Electrons at fillings 1/4, 3/8 and 4/7 of the n = 3 Landau level, in a square quantum well

Spin-polarized electrons on the infinite plane are confined to the n = 3 Landau level, with ν particles per flux quantum. Lengths are in magnetic lengths ℓ, and energies in e²/ℓ. The heights z and z′ are averaged over the lowest subband of a well of width 1.5, with density ∝ sin²(πz/1.5). The pair potential is v(r) = ⟨1/√(r² + (z − z′)²)⟩, with transform v̂(k) = (2π/k)⟨exp(−k|z − z′|)⟩. The level's form factor is F = 1 − (3/2)x + (3/8)x² − (1/48)x³, with x = k². We bound ε, the least interaction energy per particle less the uniform mean field, in this projected model.

Bounds are rounded outwards: lower ones and their terms down, and upper ones (the trial states' energies) up. Gaps and percentages come from the printed numbers.

The guiding centres Rⱼ have a structure factor s = ⟨|Σⱼ exp(ik·Rⱼ)|²⟩/N ≥ 0, averaged over angles and without the mean density's peak. Write x = k² and [f] = ∫s f exp(−x/2) dx. A particle has on average aₘ = 2ν − 2(−1)ᵐ + [Lₘ] ≥ 0 partners of relative angular momentum m, with Laguerre's Lₘ(x). The statistics make aₘ = 0 for even m. Pairs of holes can't be negative in number either, so aₘ ≥ 8 − 4/ν for odd m. With U = (1 − (3/2)x + (3/8)x² − (1/48)x³)² v̂/(4π), ε = ε₀ + [U]/2, where ε₀ = −½∫U exp(−x/2) dx = −0.27203, rounded down. Since s ≥ 0, any W ≤ U has [W] ≤ [U]. A certificate is a W whose moment the constraints bound from below. Interval arithmetic proves each inequality for all x > 0.

Those are the pair constraints. For three-fermion operators O, ⟨O†O + OO†⟩ ≥ 0 gives matrix conditions on the same unknowns. T2 is for a pair with odd m and a hole with angular momentum j about it, up to some m + j. Its diagonal is aₘ/4 + [ψ] ≥ 1, where ψ = 2(i!/(i + l)!) xˡ Lᵢ⁽ˡ⁾(x)² exp(−x/2), i = min(m, j) and l = |m − j|. T1 is for three particles, up to some total angular momentum, and starts with 3a₁ + a₃ ≥ 16 − 16/(3ν).

ν = 1/4.
W = 0.0317L₀ + 0.0141L₂ + 0.0042L₃ + 0.0141L₄ + 0.0099L₅ + 0.0206L₆ + 0.0059L₇ = 0.1005 − 0.3116x + 0.6432x²/2 − 0.7781x³/6 + 0.5791x⁴/24 − 0.2574x⁵/120 + 0.0619x⁶/720 − 0.0059x⁷/5040 ≤ U

x | 0.5 | 0.8 | 2 | 4.4 | 7 | 10.2 | 15
U | 0.0669 | 0.0004 | 0.1062 | 0.0018 | 0.2894 | 0.4889 | 2.902
W | 0.0103 | −0.0002 | 0.0490 | 0.0015 | 0.2299 | 0.4888 | 2.048

So [W] = 0.121 − 0.201ν + 0.0042a₃ + 0.0099a₅ + 0.0059a₇, and ε ≥ −0.27203 + 0.03537 = −0.23666.

ν = 3/8. Use T2 for m = 5 and j = 4, with ψ = (2/5)x(5 − 10x + 5x² − (5/6)x³ + (1/24)x⁴)² exp(−x/2). The optimum with pair constraints alone violates it, with a₅/4 + [ψ] = 0.790.
W = 0.01953L₀ + 0.0121L₂ + 0.00792L₄ + 0.004975L₅ + 0.01656L₆ + 0.00314L₇ + 0.00554ψ = 0.064225 − 0.202095x + 0.42371x²/2 − 0.52253x³/6 + 0.391095x⁴/24 − 0.170275x⁵/120 + 0.03854x⁶/720 − 0.00314x⁷/5040 + 0.00554ψ ≤ U

x | 0.5 | 0.8 | 2 | 4.6 | 7 | 10.3 | 15
U | 0.0669 | 0.0004 | 0.1062 | 7×10⁻⁶ | 0.2894 | 0.4711 | 2.902
W | 0.0074 | −0.0002 | 0.0310 | −0.00003 | 0.2366 | 0.4709 | 2.898

So [W] = 0.10153 − 0.12845ν + 0.00359a₅ + 0.00314a₇ + 0.00554(a₅/4 + [ψ] − 1), and ε ≥ −0.27203 + 0.02668 = −0.24535.

ν = 4/7. Use T2 for m = 5 and j = 4, with ψ = (2/5)x(5 − 10x + 5x² − (5/6)x³ + (1/24)x⁴)² exp(−x/2). The optimum with pair constraints alone violates it, with a₅/4 + [ψ] = 0.688.
W = 0.0194L₀ + 0.01196L₂ + 0.00785L₄ + 0.005L₅ + 0.0165L₆ + 0.00305L₇ + 0.00584ψ = 0.06376 − 0.20067x + 0.42061x²/2 − 0.51815x³/6 + 0.3871x⁴/24 − 0.16805x⁵/120 + 0.03785x⁶/720 − 0.00305x⁷/5040 + 0.00584ψ ≤ U

x | 0.5 | 0.8 | 2 | 4.6 | 7 | 10.3 | 15
U | 0.0669 | 0.0004 | 0.1062 | 7×10⁻⁶ | 0.2894 | 0.4711 | 2.902
W | 0.0074 | −0.0002 | 0.0310 | −0.00002 | 0.2354 | 0.4703 | 2.898

So [W] ≥ 0.03488 + 0.00354(a₅ − 1) + 0.00305(a₇ − 1) + 0.00584(a₅/4 + [ψ] − 1), and ε ≥ −0.27203 + 0.01744 = −0.25459.

Upper bounds come from Hartree–Fock states. Uniform occupation gives νε₀, and each density wave adds its direct energy less its exchange.

State | ν = 1/4 | ν = 3/8 | ν = 4/7
uniform occupation | −0.0680 | −0.1020 | −0.1554
stripes | −0.2001 (period 7) | −0.2188 (period 7.1) | −0.2365 (period 7.2)
triangular Wigner crystal | −0.1864 | −0.2017 | −0.2260 (of holes)
triangular crystal of 2-particle bubbles | −0.2120 | −0.2079 | −0.2246 (of holes)
triangular crystal of 3-particle bubbles | −0.2070 | −0.2220 | −0.2347 (of holes)
triangular crystal of 4-particle bubbles | −0.1798 | −0.2215 | −0.2376 (of holes)
triangular crystal of 5-particle bubbles | −0.1426 | −0.2106 | −0.2341 (of holes)

Optimized lower bounds follow, first from the pair constraints up to a given m, and last with one group of them left out.

Constraints | ν = 1/4 | ν = 3/8 | ν = 4/7 | Time
s ≥ 0 alone | −0.2721 | −0.2721 | −0.2721 | –
m ≤ 1 | −0.2721 | −0.2721 | −0.2721 | 0.06 s
m ≤ 3 | −0.2721 | −0.2721 | −0.2721 | 0.06 s
m ≤ 5 | −0.2721 | −0.2721 | −0.2721 | 0.07 s
m ≤ 7 | −0.2366 | −0.2461 | −0.2553 | 0.1 s
m ≤ 11 | −0.2312 | −0.2451 | −0.2550 | 0.2 s
m ≤ 15 | −0.2310 | −0.2451 | −0.2550 | 0.2 s
m ≤ 19 | −0.2309 | −0.2451 | −0.2550 | 0.2 s
pairs and T1 to 15 | −0.2309 | −0.2436 | −0.2504 | 0.3 s
pairs and T2 to 4 | −0.2309 | −0.2450 | −0.2550 | 0.3 s
pairs and T2 to 10 | −0.2291 | −0.2390 | −0.2495 | 0.7 s
pairs and T1 to 15 and T2 to 16 | −0.2285 | −0.2374 | −0.2482 | 2.3 s
m ≤ 19 without the statistics' zeros | −0.2311 | −0.2452 | −0.2550 | –
m ≤ 19 without aₘ ≥ 0 | −0.2446 | −0.2492 | −0.2550 | –
m ≤ 19 without hole pairs | – | – | −0.2563 | –

With gaps relative to the best trial state's gain over uniform occupation:
At ν = 1/4, −0.2285 ≤ ε ≤ −0.2120 (11%); T1 and T2 close 13% of the gap that pairs leave.
At ν = 3/8, −0.2374 ≤ ε ≤ −0.2220 (13%); T1 and T2 close 33% of the gap that pairs leave.
At ν = 4/7, −0.2482 ≤ ε ≤ −0.2376 (13%); T1 and T2 close 39% of the gap that pairs leave.

The first amplitudes at the relaxations' optima are uncertified, and 0 means under 0.0005.

m | 1 | 3 | 5 | 7
pseudopotential Vₘ | 0.319 | 0.281 | 0.256 | 0.220
ν = 1/4: aₘ with pair constraints | 1.19 | 0 | 0 | 0
with T1 and T2 | 1.24 | 0 | 0 | 0
in the best trial state | 1.00 | 0.05 | 0.28 | 0.75
ν = 3/8: aₘ with pair constraints | 2.02 | 0.55 | 0 | 0
with T1 and T2 | 1.69 | 0.82 | 0.42 | 0.17
in the best trial state | 1.52 | 0.75 | 0.79 | 1.30
ν = 4/7: aₘ with pair constraints | 2.50 | 1.99 | 1.00 | 1.00
with T1 and T2 | 2.42 | 1.81 | 1.58 | 1.42
in the best trial state | 2.38 | 1.86 | 1.83 | 1.94